A sum of squares for a periodic Anderson model on an infinite stub chain

The operator cᵢσ removes an electron of spin σ, with nᵢσ = c†ᵢσcᵢσ and nᵢ = nᵢ↑ + nᵢ↓. Summing over both spins, over sites 1, 2 and 3 and over the bonds 1–2, 1–3, 3–4, h = −Σ t(c†ᵢσcⱼσ + h.c.) + Σ U nᵢ↑nᵢ↓ + Σ ε nᵢ. The number of particles is free. H is the sum of h over all shifts of the site numbers by multiples of 3. Enclose the ground-state energy per cell, e₀, for
  (a) t = 1; U = 4 on site 1 and 0 elsewhere; ε = −2 on site 1 and 0 elsewhere
  (b) t = 3 on 1–3 and 1 elsewhere; U = 2 on site 1 and 0 elsewhere; ε = −2 on site 1 and 0 elsewhere

Bounds are rounded outwards (lower ones down, upper ones up). Percentages come from the rounded numbers as printed.

(a) The aim is to write the energy as a constant plus squares A†A, whose means cannot be negative. H is unchanged by complex conjugation, ↑ ↔ ↓ and shifts. Average the ground state over the group that these generate, and write ≃ between operators that then have equal means. Then h ≃ −4n₁↑ − 4c†₁↑c₂↑ − 4c†₁↑c₃↑ − 4c†₃↑c₄↑ + 4n₁↑n₁↓. Take
  A₁ = 8c₃↑ − 11c₄↑ + 8c₅↑ + 8c₆↑ − 8n₄↓c₄↑
    A₁†A₁ = 64n₃↑ + 121n₄↑ + 64n₅↑ + 64n₆↑ + 240n₄↑n₄↓ − (88c†₃↑c₄↑ − 64c†₃↑c₅↑ − 64c†₃↑c₆↑ + 88c†₄↑c₅↑ + 88c†₄↑c₆↑ − 64c†₅↑c₆↑ + 64n₄↓c†₃↑c₄↑ + 64n₄↓c†₄↑c₅↑ + 64n₄↓c†₄↑c₆↑ + h.c.) ≃ 121n₁↑ + 64n₂↑ + 128n₃↑ − 176c†₁↑c₂↑ − 176c†₁↑c₃↑ + 128c†₂↑c₃↑ − 176c†₃↑c₄↑ + 128c†₃↑c₅↑ + 128c†₃↑c₆↑ + 240n₁↑n₁↓ − 128n₁↑c†₁↓c₂↓ − 128n₁↑c†₁↓c₃↓ − 128n₄↑c†₃↓c₄↓
  A₂ = 8c†₃↑ + 19c†₄↑ + 8c†₅↑ + 8c†₆↑ − 8n₄↓c†₄↑
    A₂†A₂ = 553 − 64n₃↑ − 361n₄↑ − 240n₄↓ − 64n₅↑ − 64n₆↑ + 240n₄↑n₄↓ − (152c†₃↑c₄↑ + 64c†₃↑c₅↑ + 64c†₃↑c₆↑ + 152c†₄↑c₅↑ + 152c†₄↑c₆↑ + 64c†₅↑c₆↑ − 64n₄↓c†₃↑c₄↑ − 64n₄↓c†₄↑c₅↑ − 64n₄↓c†₄↑c₆↑ + h.c.) ≃ 553 − 601n₁↑ − 64n₂↑ − 128n₃↑ − 304c†₁↑c₂↑ − 304c†₁↑c₃↑ − 128c†₂↑c₃↑ − 304c†₃↑c₄↑ − 128c†₃↑c₅↑ − 128c†₃↑c₆↑ + 240n₁↑n₁↓ + 128n₁↑c†₁↓c₂↓ + 128n₁↑c†₁↓c₃↓ + 128n₄↑c†₃↓c₄↓
Let W = A₁†A₁ + A₂†A₂, and compare it with the energy term by term:
operator | coefficient in W | in 120h
c†₁↑c₂↑ | −176 − 304 = −480 | −480
c†₁↑c₃↑ | −176 − 304 = −480 | −480
c†₃↑c₄↑ | −176 − 304 = −480 | −480
n₁↑n₁↓ | 240 + 240 = 480 | 480
n₁↑ | 121 − 601 = −480 | −480
n₃↑ | 128 − 128 = 0 | 0
c†₃↑c₅↑ | 128 − 128 = 0 | 0
c†₃↑c₆↑ | 128 − 128 = 0 | 0
n₄↑c†₃↓c₄↓ | −128 + 128 = 0 | 0
n₂↑ | 64 − 64 = 0 | 0
c†₂↑c₃↑ | 128 − 128 = 0 | 0
n₁↑c†₁↓c₂↓ | −128 + 128 = 0 | 0
n₁↑c†₁↓c₃↓ | −128 + 128 = 0 | 0
1 | 553 | 0
So 120h ≃ W − 553. As ⟨W⟩ ≥ 0, e₀ ≥ −553/120 ≥ −4.6084.

For an upper bound, take the state (unnormalized; a ket lists its sites' occupations 0, ↑, ↓ or 2, and its own creation operators stand in the order of those sites, ↑ before ↓), repeated every three sites:
  2|200⟩ + 2|↑↓0⟩ + 2|↑0↓⟩ − 2|↓↑0⟩ − 2|↓0↑⟩ + |020⟩ + |0↑↓⟩ − |0↓↑⟩ + |002⟩ on sites 1, 2 and 3, with ⟨c†₁↑c₂↑⟩ = ⟨c†₁↓c₂↓⟩ = ⟨c†₁↑c₃↑⟩ = ⟨c†₁↓c₃↓⟩ = 1/3, ⟨n₁↑n₁↓⟩ = 1/6, ⟨n₁↑⟩ = ⟨n₁↓⟩ = 1/2
The blocks are created one after another. Between two of them, hopping has mean 0, and densities are independent. This gives −8·(1/3) = −8/3 from the hopping, 4·(1/6) = 2/3 from the interaction and −4·(1/2) = −2 from the site terms. So ⟨h⟩ = −4.

Hence −4.6084 ≤ e₀ ≤ −4, a gap of 23% of the energy that the trial state gains by hopping (2.667). A ring of 6 sites gives −4.393 (uncertified).

(b) Average as before. Then h ≃ −4n₁↑ − 4c†₁↑c₂↑ − 12c†₁↑c₃↑ − 4c†₃↑c₄↑ + 2n₁↑n₁↓. Take
  A₁ = 2c₃↑ − 6c₄↑ + 2c₅↑ + 6c₆↑ − n₄↓c₄↑
    A₁†A₁ = 4n₃↑ + 36n₄↑ + 4n₅↑ + 36n₆↑ + 13n₄↑n₄↓ − (12c†₃↑c₄↑ − 4c†₃↑c₅↑ − 12c†₃↑c₆↑ + 12c†₄↑c₅↑ + 36c†₄↑c₆↑ − 12c†₅↑c₆↑ + 2n₄↓c†₃↑c₄↑ + 2n₄↓c†₄↑c₅↑ + 6n₄↓c†₄↑c₆↑ + h.c.) ≃ 36n₁↑ + 4n₂↑ + 40n₃↑ − 24c†₁↑c₂↑ − 72c†₁↑c₃↑ + 24c†₂↑c₃↑ − 24c†₃↑c₄↑ + 8c†₃↑c₅↑ + 24c†₃↑c₆↑ + 13n₁↑n₁↓ − 4n₁↑c†₁↓c₂↓ − 12n₁↑c†₁↓c₃↓ − 4n₄↑c†₃↓c₄↓
  A₂ = 2c†₃↑ + 9c†₄↑ + 2c†₅↑ + 6c†₆↑ − n₄↓c†₄↑
    A₂†A₂ = 125 − 4n₃↑ − 81n₄↑ − 17n₄↓ − 4n₅↑ − 36n₆↑ + 17n₄↑n₄↓ − (18c†₃↑c₄↑ + 4c†₃↑c₅↑ + 12c†₃↑c₆↑ + 18c†₄↑c₅↑ + 54c†₄↑c₆↑ + 12c†₅↑c₆↑ − 2n₄↓c†₃↑c₄↑ − 2n₄↓c†₄↑c₅↑ − 6n₄↓c†₄↑c₆↑ + h.c.) ≃ 125 − 98n₁↑ − 4n₂↑ − 40n₃↑ − 36c†₁↑c₂↑ − 108c†₁↑c₃↑ − 24c†₂↑c₃↑ − 36c†₃↑c₄↑ − 8c†₃↑c₅↑ − 24c†₃↑c₆↑ + 17n₁↑n₁↓ + 4n₁↑c†₁↓c₂↓ + 12n₁↑c†₁↓c₃↓ + 4n₄↑c†₃↓c₄↓
Let W = A₁†A₁ + A₂†A₂:
operator | in W | in 15h
c†₁↑c₂↑ | −24 − 36 = −60 | −60
c†₁↑c₃↑ | −72 − 108 = −180 | −180
c†₃↑c₄↑ | −24 − 36 = −60 | −60
n₁↑n₁↓ | 13 + 17 = 30 | 30
n₁↑ | 36 − 98 = −62 | −60
n₃↑ | 40 − 40 = 0 | 0
c†₃↑c₅↑ | 8 − 8 = 0 | 0
c†₃↑c₆↑ | 24 − 24 = 0 | 0
n₄↑c†₃↓c₄↓ | −4 + 4 = 0 | 0
n₂↑ | 4 − 4 = 0 | 0
c†₂↑c₃↑ | 24 − 24 = 0 | 0
n₁↑c†₁↓c₂↓ | −4 + 4 = 0 | 0
n₁↑c†₁↓c₃↓ | −12 + 12 = 0 | 0
1 | 125 | 0
So 15h ≃ W − 125 + 2n₁↑. As ⟨W⟩ ≥ 0 and products of n's have means in [0, 1] and the other terms in [−½, ½], e₀ ≥ −25/3 ≥ −8.3334.

For an upper bound, take the state, repeated every three sites:
  6|220⟩ − 2|2↑↓⟩ + 2|2↓↑⟩ + |202⟩ + 6|↑2↓⟩ + 2|↑↓2⟩ − 6|↓2↑⟩ − 2|↓↑2⟩ + 5|022⟩ on sites 1, 2 and 3, with ⟨c†₁↑c₂↑⟩ = ⟨c†₁↓c₂↓⟩ = 4/25, ⟨c†₁↑c₃↑⟩ = ⟨c†₁↓c₃↓⟩ = 7/15, ⟨n₁↑n₁↓⟩ = 3/10, ⟨n₁↑⟩ = ⟨n₁↓⟩ = 17/30
This gives −4·(4/25) − 12·(7/15) = −156/25 from the hopping, 2·(3/10) = 3/5 from the interaction and −4·(17/30) = −34/15 from the site terms. So ⟨h⟩ = −593/75 ≤ −7.9066.

Hence −8.3334 ≤ e₀ ≤ −7.9066, a gap of 6.8% of the energy that the trial state gains by hopping (6.24). A ring of 6 sites gives −7.951.